Effective mass along ∇y from the ground state's density, in a base-centred orthorhombic lattice with space group Aem2

In the infinite continuum, H = −∇² + (∇²√ρ)/√ρ has ground state √ρ, where

ρ = 1 + 0.4 C₁ + 0.5 C₂ + 0.25 C₃
C₁ = cos x
C₂ = sin x sin y cos z
C₃ = sin 2z

The coordinates are the phases of the reciprocal basis vectors, in which ∇² = ∂x² + 0.75∂y² + 1.25∂z². For small k along ∇y the lowest band is φ|k|². Bound φ = m/m*, which is also a mean-field condensate's superfluid fraction at this density.

Bounds are rounded outwards (lower ones down, upper ones up). Percentages come from the printed numbers.

For periodic u, the state √ρ exp(iκ(y + u)) has energy κ²J, where J = ⟨ρ|∇(y + u)|²⟩ is a mean over the cell. The best u is exact to order κ², so φ = min J/0.75. Subdividing the cell proves 0.19 ≤ ρ ≤ 1.81, so φ ≥ 0.19. By Cauchy–Schwarz, any conserved current also gives a lower bound. A uniform one gives φ ≥ 1/⟨1/ρ⟩ ≥ 0.82, and straight streamlines (Leggett) the mean of each line's harmonic mean, φ ≥ 0.96. At fixed y, ρ averages to 1, so no u(y) improves on φ ≤ 1.

Any u has a residual r = ∇·ρ∇(y + u), and correcting it would lower J by exactly ⟨r (−∇·ρ∇)⁻¹ r⟩. Replacing ρ there by its extremes puts the minimum between J − R/0.19 and J − R/1.81, where R = ⟨r (−∇²)⁻¹ r⟩. These eight waves are needed, with −∇²f = tf:

wave | t | mean square
f₁ = sin x cos y cos z | 3 | 1/8
f₂ = sin x cos y sin z | 3 | 1/8
f₃ = sin 2y | 3 | 1/2
f₄ = sin 2x cos y cos z | 6 | 1/8
f₅ = cos 2x sin 2y | 7 | 1/4
f₆ = sin 2y cos 2z | 8 | 1/4
f₇ = cos 2x sin 2y cos 2z | 12 | 1/8
f₈ = sin x cos y sin 3z | 13 | 1/8

∇y·∇C₁ = 0, ∇y·∇C₂ = 0.75 f₁ and ∇y·∇C₃ = 0. So u = 0 has r = 0.375 f₁ and R = 0.375²×(1/8)/3 ≈ 0.005859, giving 0.9588 ≤ φ ≤ 0.9957, which gains nothing from below. Next vary u in f₁.

−∇·(C₁∇f₁) = 2 f₄
−∇·(C₂∇f₁) = (3/16) f₃ − (7/16) f₅ + (1/2) f₆ − (3/4) f₇
−∇·(C₃∇f₁) = (1/4) f₂ + (11/4) f₈

With coefficient c₁, J = 0.75 − 0.09375 c₁ + 0.375 c₁². Near its minimum, u = 0.12 f₁ has J ≈ 0.74415 and
r = 0.015 f₁ − 0.0075 f₂ − 0.01125 f₃ − 0.096 f₄ + 0.02625 f₅ − 0.03 f₆ + 0.045 f₇ − 0.0825 f₈.
Then R ≈ 0.000364 (its largest parts being 53% from f₄, 18% from f₈ and 7.7% from f₆), so 0.9896 ≤ φ ≤ 0.9920. The best u has the symmetry of ∇y·∇ρ, and all such waves up to a cutoff give:

symmetrized waves in u | J/0.75 ≤ | φ ≥ | φ ≤ | width/(1 − φ) | time
3 with t ≤ 3 | 0.9922 | 0.9895 | 0.9919 | 28% | 0.9 ms
7 with t ≤ 7 | 0.99182 | 0.99073 | 0.99171 | 12% | 1 ms
21 with t ≤ 12 | 0.99172 | 0.99106 | 0.99165 | 7.0% | 1 ms
47 with t ≤ 21 | 0.991573 | 0.991516 | 0.991567 | 0.60% | 1 ms
109 with t ≤ 36 | 0.9915595 | 0.9915535 | 0.9915589 | 0.064% | 2 ms
249 with t ≤ 63 | 0.99155800 | 0.99155729 | 0.99155793 | 0.0076% | 4 ms
434 with t ≤ 92 | 0.99155782 | 0.99155774 | 0.99155782 | 0.00095% | 11 ms

So 1.00851405 ≤ m*/m ≤ 1.00851414. Second order in ρ − 1 gives 1 − 0.005859/0.75, which is provably too high, by about 7.5% of 1 − φ. Along ∇x, φ lies in [0.90231, 0.90232], so that direction is heavier. Along ∇z, φ lies in [0.94973, 0.94974], so that direction is heavier.

Changing the modulation gives:

ρ | second order | certified φ
1 + 0.2 C₁ + 0.25 C₂ + 0.125 C₃ | 0.99805 | [0.99801, 0.99802]
1 + 0.5 C₂ + 0.25 C₃ | 0.99219 | [0.99192, 0.99193]
1 + 0.4 C₁ + 0.25 C₃ | 1 | 1
1 + 0.4 C₁ + 0.5 C₂ | 0.99219 | [0.99171, 0.99172]